Two-photon Rabi model with a Kerr term: fourth level of a sector

A doublet (σz = ±1, σ₊ = σ₋† = |↑⟩⟨↓|) couples to an untruncated oscillator a. In units of a's quantum,
H = a†a + 0.25σz + 0.5a†²a² + 0.25(a² + a†²)(σ₊ + σ₋).
Enclose the fourth-lowest eigenvalue E among the states that H connects to |1,↓⟩ (one quantum).

Bounds are rounded outwards (lower ones down, upper ones up). Gaps and percentage errors come from the printed numbers.

a²σ₊ annihilates |1,↓⟩, and a†²σ₊ and a†²σ₋ alternately generate |1,↓⟩, |3,↑⟩, |5,↓⟩, |7,↑⟩, |9,↓⟩, …. In this chain d(n) = ⟨n|H|n⟩ and β(n) = ⟨n−1|H|n⟩², counting sites from 0.
|4j+1,↓⟩: d(2j) = (4j+1) − 0.25 + 0.5(4j+1)(4j) = 8j² + 6j + 0.75, β(2j) = 0.0625(4j+1)(4j).
|4j+3,↑⟩: d(2j+1) = (4j+3) + 0.25 + 0.5(4j+3)(4j+2) = 8j² + 14j + 6.25, β(2j+1) = 0.0625(4j+3)(4j+2).
Thus d = 0.75, 6.25, 14.75, 28.25, 44.75, 66.25, 90.75, 120.25, … and β = 0, 0.375, 1.25, 2.625, 4.5, 6.875, 9.75, 13.125, ….

For any weight q > 0, a link can lower the energy by at most qψ(n)² + (β/q)ψ(n−1)², by a completed square. So H ≥ diag R, with R(n) = d(n) − q(n) − β(n+1)/q(n+1) and q(0) = 0. For the tail, q(2j) = 1.25(4j+1) and q(2j+1) = 2.5(4j+3) give, for n ≥ 1,
R(2j) = 8j² + 6j + 0.75 − 1.25(4j+1) − 0.025(4j+2) = 8j² + 0.9j − 0.55,
R(2j+1) = 8j² + 14j + 6.25 − 2.5(4j+3) − 0.05(4j+4) = 8j² + 3.8j − 1.45.
Beyond site 6, R(n) ≥ R(7) = 81.95 ≥ x = 28.171, so there the pivots of H − x, eliminated inwards by p(n) = d(n) − x − β(n+1)/p(n+1), are at least q(n). From q(7) = 37.5, rounding down:
p(6): 62.579 − 13.125/37.5 → 62.229
p(5): 38.079 − 9.75/62.229 → 37.922
p(4): 16.579 − 6.875/37.922 → 16.397
p(3): 0.079 − 4.5/16.397 → −0.196
p(2): −13.421 + 2.625/0.196 → −0.029
p(1): −21.921 + 1.25/0.029 → 21.182
p(0): −27.421 − 0.375/21.182 → −27.439
With three negative pivots, Sylvester's law of inertia allows at most three levels below x, so E ≥ 28.171.

Cutting the chain after site 6 can only raise each level (Ritz). At x = 28.173, rounding up:
p(6): 62.577 → 62.577
p(5): 38.077 − 9.75/62.577 → 37.922
p(4): 16.577 − 6.875/37.922 → 16.396
p(3): 0.077 − 4.5/16.396 → −0.197
p(2): −13.423 + 2.625/0.197 → −0.098
p(1): −21.923 + 1.25/0.098 → −9.167
p(0): −27.423 + 0.375/9.167 → −27.382
Four are negative, so E < 28.173.

Likewise, with more digits and enough sites to converge, for levels 1 to 5:
level | uncoupled | lower | upper
1 | 0.75 | 0.6815 | 0.6816
2 | 6.25 | 6.1713 | 6.1715
3 | 14.75 | 14.7024 | 14.7025
4 | 28.25 | 28.1719 | 28.1720
5 | 44.75 | 44.7027 | 44.7028
Levels 1 and 2 stay at least 5.48 apart.

Levels 3 to 5 have the mean spacing D ≈ 15.0. Each row is a separate certificate, whose pivots keep more digits than the worked ones.
last site kept | lower (pivots) | upper (chain cut there) | gap/D | time
3 | 28.04 | 28.45 | 0.027 | 2 ms
4 | 28.1708 | 28.1749 | 2.7e-4 | 3 ms
5 | 28.171930 | 28.171978 | 3.2e-6 | 4 ms
6 | 28.171965046 | 28.171965115 | 4.6e-9 | 4 ms

The uncertified eigenvector's largest weight is 97% on |7,↑⟩, with ⟨a†a⟩ ≈ 7.00 and ⟨σz⟩ ≈ 0.939. Second-order perturbation theory about site 3 gives 28.25 + 2.625/13.5 − 4.5/16.5 ≈ 28.171717, which is too low by 0.0017% of D.